Which solvable potential comes closest to a harmonic trap with a Gaussian dimple?

In the continuum in three dimensions, H = −½∇² + V(r) (ħ = 1, unit mass), with V(r) = r²/2 − 5e^(−0.5r²). With n radial nodes, bound the levels (n = 0, ℓ = 0), (n = 1, ℓ = 0), (n = 0, ℓ = 2) and (n = 1, ℓ = 1) by pointwise comparison with solvable potentials. Errors, in brackets, are relative to the kinetic energy.

Bounds are rounded outwards (lower ones down, upper ones up). Errors and the gap come from the printed numbers.

Let U be V plus the centrifugal term. If U − W ≥ c everywhere, min–max puts each level above c plus W's level, and U − W ≤ c puts it below. Each c is proved in interval arithmetic, for rounded parameters. Only some of the forms tried are listed. On each side the last is the best, leaving aside any that barely improves on a simpler one. Errors are measured from the middle of the node count's interval.

For n = 0, ℓ = 0, U = r²/2 − 5e^(−0.5r²), and a validated node count gives −1.70956 < E < −1.70955, with a kinetic energy near 1.46.
- The Coulomb form, W = ½[s(s − 1)/r² − b/r], has the level ½[−b²/(2n + 2s)²]. With s = 1 and b = 2.99: W = −1.495/r and U − W ≥ −1.539, tightest at r ≈ 0.67. Adding ½[−(2.99/2)²] ≈ −1.118 gives E ≥ −2.66 (65%).
- The Pöschl–Teller form, W = ½[α²s(s − 1)/sinh²(αr) − α²b(b + 1) sech²(αr)], has the level ½[−α²(b − s − 2n)²] if b > s + 2n. With α = 0.56, s = 1 and b = 7.32: W = −9.54949632 sech²(0.56r) and U − W ≥ 4.54949, tightest at r = 0. Adding ½[−(0.56·6.32)²] ≈ −6.26297 gives E ≥ −1.7135 (0.27%).
- From below, the search found no gain from moving s away from 1 in the Coulomb form.
- The oscillator form, W = ½[s(s − 1)/r² + b²r²], has the level ½[b(4n + 2s + 1)]. With s = 1 and b = 2.12: W = 2.2472r² and U − W ≤ −4.746, tightest at r ≈ 0.85. Adding ½[2.12·3] ≈ 3.180 gives E ≤ −1.56 (10%).
- From above, the search found no gain from moving s away from 1 in the oscillator form.
The gap is 11%. This is how far the two best curves lie from U:
r | 0.21 | 0.44 | 0.77 | 1.2 | 1.6
probability inside r | 2% | 15% | 50% | 86% | 98%
Pöschl–Teller, below | 0.0002 | 0.001 | 0.003 | 0.004 | 0.017
oscillator, above | 0.222 | 0.131 | 0.007 | 0.204 | 1.117

For n = 1, ℓ = 0, U = r²/2 − 5e^(−0.5r²), and a validated node count gives 1.6885 < E < 1.6886, with a kinetic energy near 2.52.
- Pöschl–Teller, with α = 0.54, s = 1 and b = 7.81: W = −10.03192938 sech²(0.54r) and U − W ≥ 5.0252, tightest at r ≈ 1.8. Adding ½[−(0.54·4.81)²] ≈ −3.37324 gives E ≥ 1.651 (1.5%).
- Oscillator, with s = 1 and b = 1.65: W = 1.36125r² and U − W ≤ −3.558, tightest at r ≈ 1.5. Adding ½[1.65·7] ≈ 5.775 gives E ≤ 2.22 (21%).
- The trigonometric Rosen–Morse form, W = ½[s(s − 1)α²/sin²(αr) − bα cot(αr)], has the level ½[−b²/(2n + 2s)² + α²(n + s)²] inside a wall at π/α. With α = 0.95, s = 1.72 and b = 6.89: W = 0.558828/sin²(0.95r) − 3.27275 cot(0.95r) and U − W ≤ −0.387, tightest at r ≈ 0.37 and 1.9. Adding ½[2.584² − (6.89/5.44)²] ≈ 2.536 gives E ≤ 2.15 (18%).

For n = 0, ℓ = 2, U = r²/2 − 5e^(−0.5r²) + 3/r², and a validated node count gives 1.9420 < E < 1.9421, with a kinetic energy near 2.71.
- Pseudoharmonic, with s = 1.81 and b = 1: W = 0.73305/r² + 0.5r² and U − W ≥ −0.867, tightest at r ≈ 1.2. Adding ½[1·4.62] ≈ 2.310 gives E ≥ 1.44 (19%).
- Pöschl–Teller, with α = 0.51, s = 2.95 and b = 8.29: W = 0.748112625/sinh²(0.51r) − 10.015683705 sech²(0.51r) and U − W ≥ 5.6312, tightest at r ≈ 0.95 and 1.8. Adding ½[−(0.51·5.34)²] ≈ −3.7085 gives E ≥ 1.922 (0.74%).
- Oscillator, with s = 3 and b = 1.66: W = 3/r² + 1.3778r² and U − W ≤ −3.593, tightest at r ≈ 1.4. Adding ½[1.66·7] ≈ 5.810 gives E ≤ 2.22 (10%).
- Trigonometric Rosen–Morse, with α = 0.58, s = 4.2 and b = 20.4: W = 2.260608/sin²(0.58r) − 5.916 cot(0.58r) and U − W ≤ 1.972, tightest at r ≈ 0.96 and 1.8. Adding ½[2.436² − (20.4/8.4)²] ≈ 0.0181 gives E ≤ 1.991 (1.8%).

For n = 1, ℓ = 1, U = r²/2 − 5e^(−0.5r²) + 1/r², and a validated node count gives 3.1058 < E < 3.1059, with a kinetic energy near 2.89.
- Pseudoharmonic, with s = 1.2 and b = 1: W = 0.12/r² + 0.5r² and U − W ≥ −2.267, tightest at r ≈ 0.84. Adding ½[1·7.4] ≈ 3.700 gives E ≥ 1.43 (58%).
- Pöschl–Teller, with α = 0.48, s = 1.97 and b = 9.24: W = 0.22013568/sinh²(0.48r) − 10.89994752 sech²(0.48r) and U − W ≥ 6.2421, tightest at r ≈ 0.61 and 2.2. Adding ½[−(0.48·5.27)²] ≈ −3.1994 gives E ≥ 3.042 (2.2%).
- Oscillator, with s = 2 and b = 1.43: W = 1/r² + 1.02245r² and U − W ≤ −2.68, tightest at r ≈ 1.8. Adding ½[1.43·9] ≈ 6.435 gives E ≤ 3.76 (23%).
- Trigonometric Rosen–Morse, with α = 0.65, s = 3.05 and b = 15: W = 1.320840625/sin²(0.65r) − 4.875 cot(0.65r) and U − W ≤ 1.526, tightest at r ≈ 0.64 and 2.2. Adding ½[2.6325² − (15/8.1)²] ≈ 1.750 gives E ≤ 3.28 (6.0%).

By these comparisons, the step from (n = 1, ℓ = 0) up to (n = 0, ℓ = 2) is between −0.23 and 0.34, which leaves their order open.